16 + 4 unequal charges on the sphere S² with the long-range repulsion −r

20 classical particles lie on the unit sphere in ℝ³: 16 of kind A with charge q = 1 and 4 of kind B with charge q = 6. A pair at chord distance r has the energy qq′ times −r. Enclose the lowest total energy E₀.

Bounds are rounded outwards (lower ones down, upper ones up). Unless stated otherwise, gaps come from the printed bounds, and shares of the gap are rounded so that they add up.

With t = x·y = 1 − r²/2, two unit charges have f(t) = −(2 − 2t)^(1/2). The zonal polynomials of S² are P₁ = t, P₂ = (3t² − 1)/2, P₃ = (5t³ − 3t)/2, P₄ = (35t⁴ − 30t² + 3)/8, … By the addition theorem, Σ_ij z_i z_j P_k(t_ij) ≥ 0 for any weights z.

First take z = q. Then any h = Σ c_k P_k ≤ f with c₁, c₂, … ≥ 0 gives E₀ ≥ [1600c₀ − 160h(1)]/2, as Σq = 40 and Σq² = 160. That is the Delsarte–Yudin problem for M = 10 equal particles. If their low multipoles vanished, a particle's partners would have Σ t^j = M⟨t^j⟩ − 1, with the uniform average ⟨t^j⟩, that is −1, 2.3333, −1, 1, −1, … The best h of degree m touches f at the nodes t of their Gauss or Radau rule, with weights w, and proves 80 Σ w f. The table uses the unrounded t and w.
m | t (w) | f(t) | lower bound
1 | −1/9 (9) | −1.491 | −1073.4
2 | −1 (2.14), 1/6 (6.86) | −2.000, −1.291 | −1051.06
3 | −2/3 (4), 1/3 (5) | −1.826, −1.155 | −1046.12
4 | −1 (0.56), −0.558 (3.79), 0.358 (4.66) | −2.000, −1.765, −1.133 | −1045.78

A single h touches f at the same t for all pairs, whatever their charges. Instead give pairs of the kinds a and b their own h_ab = c_ab + Σ G_k[a, b] P_k ≤ f. If the matrices G_k are positive semidefinite, each multipole term T_k = ½ Σ_ij q_i q_j G_k[a_i, a_j] P_k(t_ij) is nonnegative, and E is a constant plus Σ_pairs qq′(f − h_ab) + Σ T_k. A certificate of degree 4, checked in interval arithmetic, is
h_AA = −1.34221 + 0.7873 P₁ + 0.1708 P₂ + 0.0682 P₃ + 0.0269 P₄
h_AB = −1.34883 + 0.7594 P₁ + 0.1361 P₂ + 0.0337 P₃ + 0.0049 P₄
h_BB = −1.36031 + 0.7325 P₁ + 0.1085 P₂ + 0.0167 P₃ + 0.0009 P₄
The G_k pass an exact positivity test, with determinants 8.9×10⁻⁶, 8.6×10⁻⁶, 3.3×10⁻⁶, 2.0×10⁻⁷. The constant is qq′c_ab for each pair, less ½q² Σ_k G_k[a, a] for each particle:
E₀ ≥ 120 × (−1.34221) + 384 × (−1.34883) + 216 × (−1.36031) − 8 × 1.0532 − 72 × 0.8586 = −1043.08768.

Semidefinite programs give the best certificates. The middle columns are the dual optimum's nearest shell with at least 0.05 partners, as t (partners), and are uncertified.
degree | A around A | A around B | B around B | lower bound | seconds
1 | 0.06 (15) | −0.085 (16) | −0.252 (3) | −1072.1 | 0.04
2 | 0.409 (12.81) | 0.191 (11.07) | −0.071 (2.68) | −1049.55 | 0.07
4 | 0.738 (7.41) | 0.305 (8.4) | 0.011 (2.38) | −1043.07 | 0.1
5 | 0.774 (6.3) | 0.363 (7.1) | 0.01 (2.44) | −1042.532 | 0.1
7 | 0.834 (4.78) | 0.382 (5.14) | 0.059 (2.55) | −1042.099 | 0.2
12 | 0.848 (4.1) | 0.402 (4.49) | 0.062 (2.58) | −1042.0404 | 0.4
20 | 0.849 (4.08) | 0.403 (4.48) | 0.062 (2.58) | −1042.0397 | 0.8

The best of 800 numerical descents (point group C2v) has its nearest pairs in these ranges (up to four in a row).
pairs | t (partners) | energy of all such pairs
A around A | 0.88 to 0.76 (4.13), 0.69 (0.5), 0.59 (0.5), 0.52 to 0.43 (2.88) | −133.8966
A around B | 0.48 to 0.42 (4), −0.002 to −0.06 (3.5), −0.14 (1), −0.5 to −0.55 (3) | −588.4265
B around B | 0.07 to 0.05 (2.5), −0.99 (0.5) | −319.6452
So −1042.0397 ≤ E₀ ≤ −1041.9683. Relative to the correlation energy (the 81.97 saved over random positions), the gap is 4.7% with a single h of degree 4, and with matrices 37% at degree 1, 9.2% at 2, 1.3% at 4, 0.69% at 5, 0.16% at 7, 0.088% at 12 and 0.087% at 20.

From unrounded values, the last gap comes from T₆ (19%), f − h on AA pairs (15%), f − h on AB pairs (14%), T₈ (11%) and other terms, each no larger (41% in all). In the degree-20 certificate, the top eigenvectors of G₁, G₂, …, times the charges, weight a B 5.74, 4.52, 2.4, 0.32, −1.09 times as much as an A, against the charge ratio 6.